Cutting an acyclic C₁₄H₁₆ hydrocarbon into fragments: lower bounds in the Hubbard model

The molecule is C₁₄H₁₆, with the SMILES C=CC(=C)C=CC(=C)C=CC(=C)C=C. Its 14 carbons, numbered in that order, have one π orbital each, and the 13 bonds are 1–2–3–4, 5–6–7–8, 9–10–11–12, 13–14, 3–5, 7–9 and 11–13. The Hamiltonian is H = −t Σ hᵢⱼ + U Σ nᵢ↑nᵢ↓, where hᵢⱼ = Σσ (c†ᵢσ cⱼσ + h.c.) hops along a bond. Here t = 1 and U = 6, so energies are in units of t.

We bound E₀, the lowest energy of this finite lattice model with 14 π electrons, using interacting pieces of at most five atoms.

Bounds are rounded outwards (lower ones down, upper ones up). Gaps and percentages come from the printed numbers.

From above, the best determinant found, which breaks spin symmetry with |n↑ − n↓| up to 0.95, gives −4.194 and a matrix-product state of bond dimension 200 gives E₀ ≤ −5.567, with a hopping energy of −10.2. For a lower bound, put xᵢ = nᵢ − 1 and qᵢ = xᵢ²/2. Since Σxᵢ = 0, the on-site terms equal 6Σqᵢ. If H is cut into pieces, E₀ is at least the sum of their lowest eigenvalues, each taken over all electron numbers N and spins S (Anderson's bound).

Start with the connected triples. Each term is shared equally among those of the 15 pieces that contain it. Like pieces share a row.

piece | how many | N, S | energy ≥
−h₁₂ − (1/3)h₂₃ + 6q₁ + 2q₂ + 1.2q₃ | 2 | 3, 1/2 | −0.89175
−(1/3)h₂₃ − 0.5h₃₄ + 2q₂ + 1.2q₃ + 3q₄ | 2 | 3, 1/2 | −0.48771
−(1/3)(h₂₃ + h₃₅) + 2q₂ + 1.2q₃ + 1.5q₅ | 2 | 3, 1/2 | −0.38284
−0.5h₃₄ − (1/3)h₃₅ + 1.2q₃ + 3q₄ + 1.5q₅ | 4 | 3, 1/2 | −0.50531
−(1/3)h₃₅ − 0.5h₅₆ + 1.2q₃ + 1.5(q₅ + q₆) | 4 | 3, 1/2 | −0.60066
−(1/3)(h₆₇ + h₇₉) + 1.5(q₆ + q₉) + 1.2q₇ | 1 | 3, 1/2 | −0.40652

So E₀ ≥ −2×0.89175 − 2×0.48771 − 2×0.38284 − 4×0.50531 − 4×0.60066 − 0.40652 = −8.35500. The pieces' ground states disagree: ⟨h₂₃⟩ is 0.43 in {1, 2, 3} but 0.87 in {2, 3, 5} (the symmetry-averaged trial state has 0.53), and ⟨q₅⟩ is 0.041 in {3, 4, 5} but 0.117 in {3, 5, 6} (the trial state has 0.058). Moving a little of a term to the piece where it contributes the higher energy raises the sum.

The next table tunes the shares, then adds a free-electron piece that spans the whole graph (its minimum is −Σ|one-electron levels|), and then lets overlapping pieces trade terms Sᵢ·Sⱼ, xᵢxⱼ and longer hops that cancel in the sum. A piece that lies inside a larger one is dropped.

pieces | how many | atoms in each | equal | tuned | free piece | trades | gap/hopping energy | seconds
bonds | 13 | 2 | −12.658 | −12.422 | −11.180 | −11.180 | 55% | 0.8
stars (an atom and its neighbours) | 9 | 3–4 | −7.504 | −6.178 | −6.178 | −6.150 | 5.7% | 1.8
connected triples | 15 | 3 | −8.355 | −7.048 | −7.048 | −6.958 | 14% | 3.4
connected sets of four | 17 | 4 | −7.757 | −6.062 | −6.062 | −5.916 | 3.4% | 7.7
bonds with all their neighbours | 8 | 4–5 | −7.050 | −5.846 | −5.846 | −5.782 | 2.1% | 6.1

For the bonds with all their neighbours, the three steps remove 81%, 0% and 4% of the equal shares' gap.

Here is a whole certificate on the bonds with all their neighbours, with the shares from the column “trades” rounded. One piece is left with no terms. Copies are images under the symmetry (1↔14, 2↔13, 3↔11, 4↔12, 5↔10, 6↔9). A piece's slack is its mean in the symmetry-averaged trial state less its bound.

piece | copies | N, S | energy ≥ | slack
−h₁₂ − 0.86h₂₃ − 0.64h₃₄ − 0.63h₃₅ + 6q₁ + 5.98q₂ + 4.28q₃ + 3.53q₄ + 0.22q₅ + 0.15x₂x₃ + 0.13x₂x₄ − 0.38x₂x₅ + 0.09x₃x₄ − 1.41x₃x₅ − 1.38x₄x₅ − 0.03S₂·S₄ − 0.01S₂·S₅ + 0.07S₃·S₄ + 0.06S₃·S₅ + 0.41S₄·S₅ | 2 | 5, 1/2 | −1.364 | 0.009
−0.14h₂₃ − 0.36(h₃₄ + h₃₅) − 0.56h₅₆ + 0.02q₂ + 1.65q₃ + 2.47q₄ + 4.83q₅ + 0.06q₆ − 0.15x₂x₃ − 0.13x₂x₄ + 0.38x₂x₅ − 0.09x₃x₄ + 1.06x₃x₅ − 0.46x₃x₆ + 1.38x₄x₅ − 0.79x₅x₆ + 0.03S₂·S₄ + 0.01S₂·S₅ − 0.07S₃·S₄ − 0.06S₃·S₅ − 0.41S₄·S₅ − 0.05S₅·S₆ | 2 | 4, 0 or 6, 0 | −0.655 | 0.041
−0.01h₃₅ − 0.05h₅₆ − 0.13h₆₇ + 0.07q₃ + 0.85q₅ + 1.68q₆ + 0.01q₇ + 0.35x₃x₅ + 0.46x₃x₆ + 0.92x₅x₆ + 0.03x₅x₇ − 0.03S₅·S₆ − 0.08S₆·S₇ | 2 | 4, 0 | −0.035 | 0.015
−0.39h₅₆ − 0.5(h₆₇ + h₇₈) − 0.37h₇₉ + 0.1(q₅ + q₉) + 4.16q₆ + 2.99q₇ + 3q₈ − 0.13x₅x₆ − 0.03x₅x₇ + 0.68x₆x₇ + 0.74x₆x₈ − 0.68x₇x₉ − 0.74x₈x₉ + 0.08S₅·S₆ + 0.03S₆·S₇ − 0.21S₆·S₈ + 0.05S₇·S₉ + 0.21S₈·S₉ | 2 | 4, 0 or 6, 0 | −0.842 | 0.048

So E₀ ≥ −2×1.364 − 2×0.655 − 2×0.035 − 2×0.842 = −5.792. The slacks of all copies add up to 0.226, which is this certificate's gap up to rounding, and 42% of that lies in the piece on {5, 6, 7, 8, 9} and its image. The best entry in the table of all the cuts gives −5.782 ≤ E₀ ≤ −5.567.